Rydberg blockade on a 14-site patch of the triangular lattice, at detuning Δ = 0

14 atoms sit on a triangular grid of spacing 1 (dots are empty):
 .   .   1
   2   3   4
 5   6   7
   8   9  10
11  12  13
  14   .   .
A radius of 1.9 blockades 46 pairs. No such pair may be doubly excited. In units of half the Rabi frequency, H = −Σ σˣᵢ − Δk on the allowed configurations, where k counts excited atoms and Δ = 0. Bound the lowest energy E₀.

Bounds, including those on Hψ/ψ, ⟨k⟩ and the cliques' levels, are rounded outwards (lower ones down, upper ones up). Widths come from the printed bounds.

Keeping the blockade only inside the cliques {1,3,4,7}, {2,5,6,8}, {9,10,12,13}, {11,14} enlarges the space, which can only lower the energy. Each clique is then a superatom whose drive grows as √size, with lowest level −√4 = −2 and −√2 > −1.415, so E₀ ≥ −3×2 − 1.415 = −7.415.

Off-diagonal elements are ≤ 0, so E₀ ≥ min Hψ/ψ for any ψ > 0 (Barta). The N(k) configurations with k excitations leave at most F(k) atoms free to be excited. Take ψ = 0.53ᵏ. Then Hψ/ψ (last column) is lowest for an excited set that leaves the most free:
k | N | such a set | its free atoms | F | −k/0.53 − 0.53F ≥
0 | 1 | {} | {1…14} | 14 | −7.42
1 | 14 | {1} | {5,6,8…14} | 9 | −6.66
2 | 45 | {2,4} | {9,11,12,13,14} | 5 | −6.43
3 | 34 | {1,5,10} | {14} | 1 | −6.2
4 | 4 | {1,5,10,14} | {} | 0 | −7.55
So this ψ gives E₀ ≥ −7.55. From above, ψ = 0.45ᵏ weights the rows by N×0.2025ᵏ ≈ 1, 2.84, 1.85, 0.282, 0.00673. The unrounded weights give ⟨k⟩ ≥ 1.239, so E₀ ≤ −(2/0.45)⟨k⟩ ≤ −5.50.

Now let ψ be any function of k. Barta gives E₀ ≥ −6.58 if every ratio r(k) = ψ(k+1)/ψ(k) has F(k)r(k) ≤ 6.58 − k/r(k−1). Rounding each down:
  r(0) = 6.58/14 → 0.47
  r(1) = (6.58 − 1/0.47)/9 → 0.494
  r(2) = (6.58 − 2/0.494)/5 → 0.506
  r(3) = (6.58 − 3/0.506)/1 → 0.651
and finally 6.58 − 4/0.651 ≈ 0.44 ≥ 0. This is a tridiagonal eigenproblem with squared off-diagonals (k+1)F(k) = 14, 18, 15, 4. Rayleigh's upper bound replaces F(k) by its mean (k+1)N(k+1)/N(k), giving 14, 2²×45/14 ≈ 12.9, 3²×34/45 ≈ 6.80, 4²×4/34 ≈ 1.88.

Or each excited atom brings its own factor:
atoms | neighbours | factor | true occupation ≈
1, 14 | 1: {2,3,4,7} | 0.62 | 0.17
4, 11 | 4: {1,3,6,7,10} | 0.56 | 0.14
2, 13 | 2: {1,3,5,6,7,8} | 0.56 | 0.12
5, 10 | 5: {2,3,6,8,9,11} | 0.52 | 0.12
3, 12 | 3: {1,2,4,5,6,7,9} | 0.39 | 0.05
6, 9 | 6: {2,3,4,5,7,8,9,10,12} | 0.52 | 0.05
7, 8 | 7: {1,2,3,4,6,8,9,10,13} | 0.39 | 0.03
Of the 98 configurations, none is worse than the first of these three:
  {2,4,11,13} excited, none free: −4/0.56 ≥ −7.143
  none excited, all free: −2×0.62 − 4×0.56 − 4×0.39 − 4×0.52 ≥ −7.120
  {1,6,11,13} excited, none free: −1/0.62 − 1/0.52 − 2/0.56 ≥ −7.108
So E₀ ≥ −7.143, against −7.55 with one factor.

Barta's and Rayleigh's bounds, each optimized separately, with parameters counted after symmetry and widths relative to the 5.6755 that driving provably gains:
  ψ(k), from the two tridiagonal eigenvalues (4 parameters): [−6.5705, −5.5505], 18%
  a factor per excited atom (7 parameters): [−7.1040, −5.6355], 26%
  × a function of k (10 parameters): [−6.2123, −5.6548], 9.8%
  × a factor per free atom (17 parameters): [−5.7400, −5.6746], 1.2%
  × pair factors at distance 2 in the blockade graph (34 parameters): [−5.6974, −5.6753], 0.39%
  eigenvector (all 98 configurations): [−5.6756, −5.6755]

Eigenvectors also give E₀ ≥ −5.3482 at Δ = −0.25 and −6.0347 at 0.25. By concavity in Δ, the ground state's ⟨k⟩ lies between 4(5.6755 − 5.3482) = 1.3092 and 4(6.0347 − 5.6755) = 1.4368.